Magnetization steps of spins 1 on a heptagonal antiprism

All 14 sites have spin s = 1. H = Σ J Sᵢ·Sⱼ over 28 bonds:
J = 1 on the path 1–2–…–14, 1–7, 1–8, 1–9, 2–9, 2–10, 3–10, 3–11, 4–11, 4–12, 5–12, 5–13, 6–13, 6–14, 7–14, 8–14
Bound the lowest energy E(S) of each total spin. With M the total Sᶻ, which M are provably the ground state's in H − hM?

Bounds on E(S) are rounded outwards (lower ones down, upper ones up), and the largest ε is rounded up. Gaps, steps and percentages come from the printed numbers.

The polarized state has E(14) = 28×1 = 28. A magnon Σ uᵢS⁻ᵢ lowers this by ε if εuᵢ = Σⱼ J sⱼ(uᵢ − uⱼ). Here Σⱼ J sⱼ is 4 on every site, which leads to ε(ε − 4)(ε³ − 12ε² + 41ε − 29)²(ε³ − 14ε² + 63ε − 91)² = 0. The largest ε is the top root of ε³ − 14ε² + 63ε − 91, just under 6.247 (2-fold). With each spin split into 2s spins 1/2, magnons are bosons whose hard cores and SᶻSᶻ repulsion (J > 0) only raise the energy, so E(14 − k) ≥ 28 − 6.247k, and ε is the saturation field.

For S = 1, split H − 1.5M into solvable pieces and their symmetry images, whose minima add up to a lower bound. S(A) sums the spins on the sites A, and a ⊗ b → c gives the sizes of two spins and of their sum. M′ is a piece's own M:
  0.25 S₁·S(2,7) is least at 1 ⊗ 2 → 1: 0.25×(−3) = −0.75 [14 images]
  0.25 S(1,2,9)² − 0.5M′ is least at spin 0: 0.25×0 − 0.5×0 = 0 [14 images]
Bonds in several pieces get their full J: 0.5 + 2×0.25 = 1 on 1–2; 2×0.5 = 1 on 1–8 (and bonds equivalent by symmetry). The pieces' fields total 3×0.5 = 1.5 on every site. Subtract the squares' s(s+1) terms, 21. The sum is −14×0.75 − 21 = −31.5, so at M = S, E(S) ≥ −31.5 + 1.5S.

A moment bound minimizes ⟨H⟩ requiring only ⟨O†O⟩ ≥ 0 for spin polynomials O of a given degree (at degree 3, scalars and vectors on connected sites), and that S² acts as S(S+1) in the moments used. From degree 2 it also uses two facts about a sector's lowest state: ⟨[H, Sᵢ·Sⱼ×Sₖ]⟩ = 0, and ⟨[O, [H, O]]⟩ ≥ 0 for O = Σ c Sᵢ·Sⱼ. At S = 1 the sizes are 7 (<0.1 s), 194 (0.3 s) and 1042 (2 s) moments. Certified bounds on E(S), with the pieces retuned for each S:
S | multiplets | magnons ≥ | pieces ≥ | degree 1 ≥ | degree 2 ≥ | degree 3 ≥ | trial ≤
13 | 13 | 21.753 | 21.500 | 9.147 | 21.379 | 21.735 | 21.754
12 | 91 | 15.506 | 15.000 | 3.346 | 15.218 | 15.665 | 15.803
11 | 441 | 9.259 | 8.500 | −2.008 | 9.515 | 10.008 | 10.252
10 | 1638 | 3.012 | 2.000 | −6.917 | 4.273 | 4.782 | 5.112
9 | 4914 | −3.235 | −4.000 | −11.379 | −0.509 | −0.005 | 0.402
8 | 12,285 | −9.482 | −9.000 | −15.395 | −4.828 | −4.349 | −3.871
7 | 26,091 | −15.729 | −14.000 | −18.964 | −8.682 | −8.240 | −7.706
6 | 47,619 | −21.976 | −18.000 | −22.088 | −12.070 | −11.670 | −11.090
5 | 75,075 | −28.223 | −22.000 | −24.765 | −14.988 | −14.626 | −14.021
4 | 102,102 | −34.470 | −25.000 | −26.996 | −17.432 | −17.094 | −16.483
3 | 118,482 | −40.717 | −27.000 | −28.781 | −19.393 | −19.058 | −18.474
2 | 113,841 | −46.964 | −28.500 | −30.120 | −20.866 | −20.511 | −19.995
1 | 83,097 | −53.211 | −30.000 | −31.012 | −21.835 | −21.449 | −21.045
0 | 30,537 | −59.458 | −31.500 | −31.458 | −22.300 | −21.864 | −21.621

Relative to the spectrum's width, about 28 + 21.621 = 49.621, the worst gaps to the trial energies are 76% for magnons (at S = 0), 20% for pieces (at S = 0), 25% for degree 1 (at S = 13), 2.0% for degree 2 (at S = 6) and 1.2% for degree 3 (at S = 4).

M = S is lowest wherever its trial energy − hS is below the lower bound − hS′ of every other spin S′. That proves these steps below saturation:
  M = 0 between h = 0 and −21.449 + 21.621 = 0.172
  M = 12 between h = 15.803 − 10.008 = 5.795 and 21.753 − 15.803 = 5.95
  M = 13 between h = 21.754 − 15.665 = 6.089 and 28 − 21.754 = 6.246
The widest of these, at M = 0, spans 2.8% of the saturation field. The table leaves M = 1, 2, 3, 4, 5, 6, 7, 8, 9, 10 and 11 undecided.